An exotic atom with one τ⁻, one K⁻, one π⁻ and two μ⁻ around a charge 5

One τ⁻, one K⁻, one π⁻ and two μ⁻, with masses rounded to 17, 14/3, 4/3 and 1, move in the continuum around a fixed point charge, with Coulomb forces alone: H = Σ (pᵢ²/(2mᵢ) − 5/rᵢ) + Σ 1/rᵢⱼ. The μ⁻ are spin-½ fermions. Bound the lowest energy E.

Final and intermediate bounds are rounded outwards (lower ones down, upper ones up). Gaps come from the printed bounds.

1. No repulsion. The 1s orbitals have exponents 85, 70/3, 20/3 and 5 and energies −425/2, −175/3, −50/3 and −25/2, so E ≥ −425/2 − 175/3 − 50/3 − 2·(25/2) = −312.5.

2. Pair projections. By Cauchy–Schwarz, 1/rᵢⱼ is at least 1/⟨rᵢⱼ⟩ times the projector on both being in 1s. For 1s exponents a and b, ⟨r⟩ = 3/(2a) + 3/(2b) − (3a² + 7ab + 3b²)/(2(a + b)³). With lengths in units of 1/5:
τ⁻K⁻: ⟨r⟩ = 3/34 + 3/(28/3) − (3·17² + 7·17·(14/3) + 3·(14/3)²)/(2·(65/3)³) ≤ 0.3366, and 5/0.3366 ≥ 14.854
τ⁻π⁻: ⟨r⟩ = 3/34 + 3/(8/3) − (3·17² + 7·17·(4/3) + 3·(4/3)²)/(2·(55/3)³) ≤ 1.130, and 5/1.130 ≥ 4.424
τ⁻μ⁻: ⟨r⟩ = 3/34 + 3/2 − (3·17² + 7·17 + 3·1²)/(2·18³) ≤ 1.504, and 5/1.504 ≥ 3.324
K⁻π⁻: ⟨r⟩ = 3/(28/3) + 3/(8/3) − (3·(14/3)² + 7·(14/3)·(4/3) + 3·(4/3)²)/(2·6³) ≤ 1.183, and 5/1.183 ≥ 4.226
K⁻μ⁻: ⟨r⟩ = 3/(28/3) + 3/2 − (3·(14/3)² + 7·(14/3) + 3·1²)/(2·(17/3)³) ≤ 1.544, and 5/1.544 ≥ 3.238
π⁻μ⁻: ⟨r⟩ = 3/(8/3) + 3/2 − (3·(4/3)² + 7·(4/3) + 3·1²)/(2·(7/3)³) ≤ 1.930, and 5/1.930 ≥ 2.590
μ⁻μ⁻: ⟨r⟩ = 35/16 ≤ 2.188, and 5/2.188 ≥ 2.285
Leaving 1s costs at least 159.37 for τ⁻, 43.75 for K⁻, 12.5 for π⁻ and 9.37 for μ⁻. The projectors commute, so it's enough to list the extra energy by how many of each species stay in 1s:
(1, 1, 1, 2): 14.854 + 4.424 + 2·3.324 + 4.226 + 2·3.238 + 2·2.590 + 2.285 = 44.093
(1, 1, 1, 1): 9.37 + 14.854 + 4.424 + 3.324 + 4.226 + 3.238 + 2.590 = 42.026
(1, 1, 1, 0): 2·9.37 + 14.854 + 4.424 + 4.226 = 42.244
(1, 1, 0, 2): 12.5 + 14.854 + 2·3.324 + 2·3.238 + 2.285 = 42.763
(1, 1, 0, 1): 12.5 + 9.37 + 14.854 + 3.324 + 3.238 = 43.286
(1, 1, 0, 0): 12.5 + 2·9.37 + 14.854 = 46.094
(1, 0, 1, 2): 43.75 + 4.424 + 2·3.324 + 2·2.590 + 2.285 = 62.287
(0, 1, 1, 2): 159.37 + 4.226 + 2·3.238 + 2·2.590 + 2.285 = 177.537
In all other cases the excitations alone cost more than the first row. The least is at (1, 1, 1, 1), so E ≥ −625/2 + 42.026 ≥ −270.48.

3. A trial state. The orbital e^(−ar) has ⟨p²⟩ = a² and ⟨1/r⟩ = a, and repels e^(−br) by ab(a² + 3ab + b²)/(a + b)³. Use e^(−85r) for τ⁻, e^(−20r) for K⁻, e^(−4r) for π⁻ and e^(−2r) for μ⁻, with opposite spins for the two μ⁻.
τ⁻: 85²/34 − 5·85 = −212.5
K⁻: 20²/(28/3) − 5·20 ≤ −57.14
π⁻: 4²/(8/3) − 5·4 = −14
μ⁻: 2²/2 − 5·2 = −8
τ⁻K⁻: ⟨1/r⟩ = 85·20·(85² + 3·85·20 + 20²)/105³ ≤ 18.687
τ⁻π⁻: ⟨1/r⟩ = 85·4·(85² + 3·85·4 + 4²)/89³ ≤ 3.985
τ⁻μ⁻: ⟨1/r⟩ = 85·2·(85² + 3·85·2 + 2²)/87³ ≤ 1.998
K⁻π⁻: ⟨1/r⟩ = 20·4·(20² + 3·20·4 + 4²)/24³ ≤ 3.797
K⁻μ⁻: ⟨1/r⟩ = 20·2·(20² + 3·20·2 + 2²)/22³ ≤ 1.969
π⁻μ⁻: ⟨1/r⟩ = 4·2·(4² + 3·4·2 + 2²)/6³ ≤ 1.630
μ⁻μ⁻: ⟨1/r⟩ = 5·2/8 = 1.25
E ≤ −212.5 − 57.14 − 14 − 2·8 + 18.687 + 3.985 + 2·1.998 + 3.797 + 2·1.969 + 2·1.630 + 1.25 ≤ −260.72.

Result: −270.48 ≤ E ≤ −260.72. The gap is 18.8% of the trial energy's rise above step 1, 51.78. The trial orbitals correspond to charges of about 5.00 for τ⁻, 4.29 for K⁻, 3.00 for π⁻ and 2.00 for μ⁻. Step 2 is limited by the escape of one μ⁻ from 1s, which saves 2.067 against (1, 1, 1, 2).

Second case. One τ⁻, one K⁻, one π⁻ and two μ⁻, with masses rounded to 17, 14/3, 4/3 and 1, move in the continuum around a fixed point charge, with Coulomb forces alone: H = Σ (pᵢ²/(2mᵢ) − 12/rᵢ) + Σ 1/rᵢⱼ.

1. No repulsion. The 1s orbitals have exponents 204, 56, 16 and 12 and energies −1224, −336, −96 and −72, so E ≥ −1224 − 336 − 96 − 2·72 = −1800.

2. Pair projections. With lengths in units of 1/12:
τ⁻K⁻: ⟨r⟩ = 3/34 + 3/(28/3) − (3·17² + 7·17·(14/3) + 3·(14/3)²)/(2·(65/3)³) ≤ 0.3366, and 12/0.3366 ≥ 35.65
τ⁻π⁻: ⟨r⟩ = 3/34 + 3/(8/3) − (3·17² + 7·17·(4/3) + 3·(4/3)²)/(2·(55/3)³) ≤ 1.130, and 12/1.130 ≥ 10.61
τ⁻μ⁻: ⟨r⟩ = 3/34 + 3/2 − (3·17² + 7·17 + 3·1²)/(2·18³) ≤ 1.504, and 12/1.504 ≥ 7.97
K⁻π⁻: ⟨r⟩ = 3/(28/3) + 3/(8/3) − (3·(14/3)² + 7·(14/3)·(4/3) + 3·(4/3)²)/(2·6³) ≤ 1.183, and 12/1.183 ≥ 10.14
K⁻μ⁻: ⟨r⟩ = 3/(28/3) + 3/2 − (3·(14/3)² + 7·(14/3) + 3·1²)/(2·(17/3)³) ≤ 1.544, and 12/1.544 ≥ 7.77
π⁻μ⁻: ⟨r⟩ = 3/(8/3) + 3/2 − (3·(4/3)² + 7·(4/3) + 3·1²)/(2·(7/3)³) ≤ 1.930, and 12/1.930 ≥ 6.21
μ⁻μ⁻: ⟨r⟩ = 35/16 ≤ 2.188, and 12/2.188 ≥ 5.48
Leaving 1s costs at least 918 for τ⁻, 252 for K⁻, 72 for π⁻ and 54 for μ⁻.
(1, 1, 1, 2): 35.65 + 10.61 + 2·7.97 + 10.14 + 2·7.77 + 2·6.21 + 5.48 = 105.78
(1, 1, 1, 1): 54 + 35.65 + 10.61 + 7.97 + 10.14 + 7.77 + 6.21 = 132.35
(1, 1, 0, 2): 72 + 35.65 + 2·7.97 + 2·7.77 + 5.48 = 144.61
(1, 0, 1, 2): 252 + 10.61 + 2·7.97 + 2·6.21 + 5.48 = 296.45
(0, 1, 1, 2): 918 + 10.14 + 2·7.77 + 2·6.21 + 5.48 = 961.58
In all other cases the excitations alone cost more than the first row. The least is at (1, 1, 1, 2), so E ≥ −1800 + 105.78 ≥ −1694.3.

3. A trial state. Use e^(−203r) for τ⁻, e^(−52r) for K⁻, e^(−13r) for π⁻ and e^(−9r) for μ⁻, with opposite spins for the two μ⁻.
τ⁻: 203²/34 − 12·203 ≤ −1223.9
K⁻: 52²/(28/3) − 12·52 ≤ −334.2
π⁻: 13²/(8/3) − 12·13 ≤ −92.6
μ⁻: 9²/2 − 12·9 = −67.5
τ⁻K⁻: ⟨1/r⟩ = 203·52·(203² + 3·203·52 + 52²)/255³ ≤ 48.12
τ⁻π⁻: ⟨1/r⟩ = 203·13·(203² + 3·203·13 + 13²)/216³ ≤ 12.91
τ⁻μ⁻: ⟨1/r⟩ = 203·9·(203² + 3·203·9 + 9²)/212³ ≤ 8.97
K⁻π⁻: ⟨1/r⟩ = 52·13·(52² + 3·52·13 + 13²)/65³ ≤ 12.07
K⁻μ⁻: ⟨1/r⟩ = 52·9·(52² + 3·52·9 + 9²)/61³ ≤ 8.64
π⁻μ⁻: ⟨1/r⟩ = 13·9·(13² + 3·13·9 + 9²)/22³ ≤ 6.61
μ⁻μ⁻: ⟨1/r⟩ = 5·9/8 ≤ 5.63
E ≤ −1223.9 − 334.2 − 92.6 − 2·67.5 + 48.12 + 12.91 + 2·8.97 + 12.07 + 2·8.64 + 2·6.61 + 5.63 ≤ −1658.5.

Result: −1694.3 ≤ E ≤ −1658.5. The gap is 25.3% of the trial energy's rise above step 1, 141.5. The trial orbitals correspond to charges of about 11.9 for τ⁻, 11.1 for K⁻, 9.75 for π⁻ and 9.00 for μ⁻.

Third case. One τ⁻, one K⁻, one π⁻ and two μ⁻, with masses rounded to 17, 14/3, 4/3 and 1, move in the continuum around a fixed point charge, with Coulomb forces alone: H = Σ (pᵢ²/(2mᵢ) − 30/rᵢ) + Σ 1/rᵢⱼ.

1. No repulsion. The 1s orbitals have exponents 510, 140, 40 and 30 and energies −7650, −2100, −600 and −450, so E ≥ −7650 − 2100 − 600 − 2·450 = −11250.

2. Pair projections. With lengths in units of 1/30:
τ⁻K⁻: ⟨r⟩ = 3/34 + 3/(28/3) − (3·17² + 7·17·(14/3) + 3·(14/3)²)/(2·(65/3)³) ≤ 0.3366, and 30/0.3366 ≥ 89.12
τ⁻π⁻: ⟨r⟩ = 3/34 + 3/(8/3) − (3·17² + 7·17·(4/3) + 3·(4/3)²)/(2·(55/3)³) ≤ 1.130, and 30/1.130 ≥ 26.54
τ⁻μ⁻: ⟨r⟩ = 3/34 + 3/2 − (3·17² + 7·17 + 3·1²)/(2·18³) ≤ 1.504, and 30/1.504 ≥ 19.94
K⁻π⁻: ⟨r⟩ = 3/(28/3) + 3/(8/3) − (3·(14/3)² + 7·(14/3)·(4/3) + 3·(4/3)²)/(2·6³) ≤ 1.183, and 30/1.183 ≥ 25.35
K⁻μ⁻: ⟨r⟩ = 3/(28/3) + 3/2 − (3·(14/3)² + 7·(14/3) + 3·1²)/(2·(17/3)³) ≤ 1.544, and 30/1.544 ≥ 19.43
π⁻μ⁻: ⟨r⟩ = 3/(8/3) + 3/2 − (3·(4/3)² + 7·(4/3) + 3·1²)/(2·(7/3)³) ≤ 1.930, and 30/1.930 ≥ 15.54
μ⁻μ⁻: ⟨r⟩ = 35/16 ≤ 2.188, and 30/2.188 ≥ 13.71
Leaving 1s costs at least 5737.5 for τ⁻, 1575 for K⁻, 450 for π⁻ and 337.5 for μ⁻.
(1, 1, 1, 2): 89.12 + 26.54 + 2·19.94 + 25.35 + 2·19.43 + 2·15.54 + 13.71 = 264.54
(1, 1, 1, 1): 337.5 + 89.12 + 26.54 + 19.94 + 25.35 + 19.43 + 15.54 = 533.42
(1, 1, 0, 2): 450 + 89.12 + 2·19.94 + 2·19.43 + 13.71 = 631.57
(1, 0, 1, 2): 1575 + 26.54 + 2·19.94 + 2·15.54 + 13.71 = 1686.21
(0, 1, 1, 2): 5737.5 + 25.35 + 2·19.43 + 2·15.54 + 13.71 = 5846.5
In all other cases the excitations alone cost more than the first row. The least is at (1, 1, 1, 2), so E ≥ −11250 + 264.54 ≥ −10985.5.

3. A trial state. Use e^(−510r) for τ⁻, e^(−136r) for K⁻, e^(−37r) for π⁻ and e^(−27r) for μ⁻, with opposite spins for the two μ⁻.
τ⁻: 510²/34 − 30·510 = −7650
K⁻: 136²/(28/3) − 30·136 ≤ −2098.2
π⁻: 37²/(8/3) − 30·37 ≤ −596.6
μ⁻: 27²/2 − 30·27 = −445.5
τ⁻K⁻: ⟨1/r⟩ = 510·136·(510² + 3·510·136 + 136²)/646³ ≤ 125.22
τ⁻π⁻: ⟨1/r⟩ = 510·37·(510² + 3·510·37 + 37²)/547³ ≤ 36.68
τ⁻μ⁻: ⟨1/r⟩ = 510·27·(510² + 3·510·27 + 27²)/537³ ≤ 26.87
K⁻π⁻: ⟨1/r⟩ = 136·37·(136² + 3·136·37 + 37²)/173³ ≤ 33.98
K⁻μ⁻: ⟨1/r⟩ = 136·27·(136² + 3·136·27 + 27²)/163³ ≤ 25.65
π⁻μ⁻: ⟨1/r⟩ = 37·27·(37² + 3·37·27 + 27²)/64³ ≤ 19.42
μ⁻μ⁻: ⟨1/r⟩ = 5·27/8 ≤ 16.88
E ≤ −7650 − 2098.2 − 596.6 − 2·445.5 + 125.22 + 36.68 + 2·26.87 + 33.98 + 2·25.65 + 2·19.42 + 16.88 ≤ −10879.1.

Result: −10985.5 ≤ E ≤ −10879.1. The gap is 28.7% of the trial energy's rise above step 1, 370.9. The trial orbitals correspond to charges of about 30.0 for τ⁻, 29.1 for K⁻, 27.8 for π⁻ and 27.0 for μ⁻. Each particle outside 1s adds at least 268 in step 2, where (1, 1, 1, 1) is the cheapest of all cases, so their mean number in the ground state is at most 106.4/268 ≤ 0.40.